Grand potential of free fermions on a three-dimensional net with coordination 3, 4, 6 and 7 at T = 1/2

The infinite net has sites A, B, C and D in each cell (r₁,r₂,r₃). The bonds are A–A(0,0,1), A–B, A–B(−1,0,0), A–C, A–D, A–D(0,−1,0), B–C, C–D, C–D(1,0,0), D–D(0,0,1) and their translates, where a bare letter means cell 0. Spinless fermions hop with the one-particle matrix h, whose elements are −1 on every bond, with site energies 2 on A and 0 on B, C, D measured from the chemical potential. With Boltzmann's constant 1, bound W = 1/4 − T ln 2 − Ω, where Ω is the grand potential per site.

Bounds are rounded outwards (lower ones down, upper ones up), and the gaps between them come from the printed numbers. The factor by which the site weights grow is rounded up to a multiple of 1/2.

Over h's eigenvalues ε, Ω = ⟨ε⟩/2 − T⟨ln 2cosh(ε/2T)⟩. So W is the mean of g(x) = (1/2) ln cosh(√x) over the spectrum of x = h². As a sum of T ln(1 + x/ν²) over Matsubara frequencies ν, g has derivatives of alternating sign. The absolute entries of h map the site weights (5, 2, 2, 3) to (32, 12, 13, 20), at most 7 times as much, so x ≤ 49.

Summing the squares in a row of hᵏ gives the diagonal of h²ᵏ.
At A, h²: 2² + 7×1² = 11; h⁴: 11² + 2×4² + 7×2² + 17×1² = 198; h⁶: 36² + 2×27² + 2×18² + 14² + 12² + 10² + 4×6² + 4×4² + 15×3² + 19×2² + 21×1² = 4282.
At B, h²: 3×1² = 3; h⁴: 3² + 3×2² + 11×1² = 32; h⁶: 14² + 12² + 6² + 2×4² + 7×3² + 11×2² + 23×1² = 538; h⁸: 40² + 3×32² + 2×29² + 3×28² + 22² + 20² + 2×16² + 14² + 10² + 6×6² + 8×5² + 15×4² + 13×3² + 30×2² + 21×1² = 11312.
At C, h²: 4×1² = 4; h⁴: 4² + 2² + 14×1² = 34; h⁶: 2×10² + 8² + 6² + 5×3² + 16×2² + 29×1² = 438; h⁸: 34² + 33² + 23² + 2×22² + 2×20² + 19² + 2×17² + 3×14² + 2×12² + 10² + 4×6² + 5×5² + 10×4² + 25×3² + 30×2² + 27×1² = 7258.
At D, h²: 6×1² = 6; h⁴: 6² + 7×2² + 16×1² = 80; h⁶: 2×18² + 2×13² + 10² + 8² + 2×6² + 2×4² + 13×3² + 19×2² + 21×1² = 1468.

For k = 0, 1, …, the moments mₖ = ⟨xᵏ⟩ begin 1, 6, 86, 3363/2, 38120, 1875957/2, 48604483/2, 652639322. The means of (49 − x)xᵏ begin 43, 208, 5065/2, 88547/2, 1859803/2, 21658705.

A Gauss, Radau or Lobatto rule replaces the spectrum by a few weighted nodes with the same moments up to order K, fixing none, one or both ends of x's range as nodes. The others are the roots of a polynomial that is orthogonal under the weight which vanishes at those ends. The rule integrates a Hermite interpolant of g, whose remainder has one sign, so rules with a node at 0 give lower bounds and the others upper bounds.
K = 1: Lobatto gives (43/49) g(0) + (6/49) g(49), so W ≥ 0.386.
   Gauss gives g(6), so W ≤ 0.882.
K = 2: Radau gives (25/43) g(0) + (18/43) g(43/3), so W ≥ 0.647.
   Radau gives 0.97367 g(208/43) + (50/1899) g(49) ≈ 0.7392 + 0.0830, so W ≤ 0.823.
K = 3: Lobatto gives 0.5289 g(0) + 0.4639 g(5065/416) + 0.007175 g(49) ≈ 0 + 0.6488 + 0.0226, so W ≥ 0.671.
   Gauss, from the roots of 100x² − 2331x + 5386, gives 0.8123 g(2.601) + 0.1877 g(20.71) ≈ 0.3893 + 0.3621, so W ≤ 0.752.
K = 4: Radau, from the roots of 10772x² − 336444x + 1803511, gives 0.39436 g(0) + 0.50056 g(6.873) + 0.10508 g(24.36) ≈ 0 + 0.4840 + 0.2229, so W ≥ 0.706.
   Radau, from the roots of 262534x² − 5508002x + 11181327, gives 0.7769 g(2.277) + 0.22120 g(18.703) + 0.001914 g(49) ≈ 0.3355 + 0.4017 + 0.0060, so W ≤ 0.744.
K = 5: Lobatto, from the roots of x² − 29.0831x + 141.247, gives 0.3694 g(0) + 0.5052 g(6.162) + 0.12486 g(22.921) + 0.0005085 g(49) ≈ 0 + 0.4537 + 0.2556 + 0.0016, so W ≥ 0.710.
   Gauss, from the roots of 1422478x³ − 55986756x² + 507581666x − 622525737, gives 0.6442 g(1.450) + 0.2886 g(11.38) + 0.06717 g(26.53) ≈ 0.192 + 0.387 + 0.150, so W ≤ 0.729.

Gaps are relative to the last row's midpoint, W ≈ 0.722, and some odd K are skipped.
K | W ≥ | W ≤ | gap/W
6 | 0.7177 | 0.7270 | 1.3%
7 | 0.7187 | 0.7235 | 0.66%
8 | 0.7205 | 0.7231 | 0.36%
10 | 0.72132 | 0.72203 | 0.098%
12 | 0.72154 | 0.72175 | 0.029%
14 | 0.721599 | 0.721661 | 0.0086%
These rules and 14 exact moments took 0.5 s. The high-temperature series begins 3/2 − 43/12 + 1121/60 − 16201/126 ≈ −112.0, with growing terms. Over a range of T, K = 8 gives:
T | W ≥ | W ≤
2 | 0.331959 | 0.331960
1 | 0.533075 | 0.533117
1/2 | 0.7205 | 0.7231
1/4 | 0.844 | 0.862
1/8 | 0.909 | 0.945

Now reverse the hopping's sign on the B–C bonds.
At A, h²: 2² + 7×1² = 11; h⁴: 11² + 2×4² + 3² + 7×2² + 16×1² = 206; h⁶: 40² + 2×27² + 18² + 3×14² + 12² + 4×6² + 2×5² + 6×4² + 12×3² + 15×2² + 22×1² = 4594.
At B, h²: 3×1² = 3; h⁴: 2×3² + 2² + 10×1² = 32; h⁶: 14² + 12² + 2×6² + 2×5² + 2×4² + 4×3² + 9×2² + 24×1² = 590.
At C, h²: 4×1² = 4; h⁴: 4² + 2² + 14×1² = 34; h⁶: 14² + 8² + 2×6² + 5×3² + 14×2² + 29×1² = 462.
At D, h²: 6×1² = 6; h⁴: 6² + 5×2² + 16×1² = 72; h⁶: 18² + 14² + 2×13² + 8² + 3×6² + 2×4² + 9×3² + 20×2² + 25×1² = 1248.
The moments become 1, 6, 86, 3447/2, 40104, 2017757/2, …, first differing at m₃. With the same K for both models, it takes K = 7 to prove that this lowers Ω, by W ≥ 0.7266 against the old bound, W ≤ 0.7235.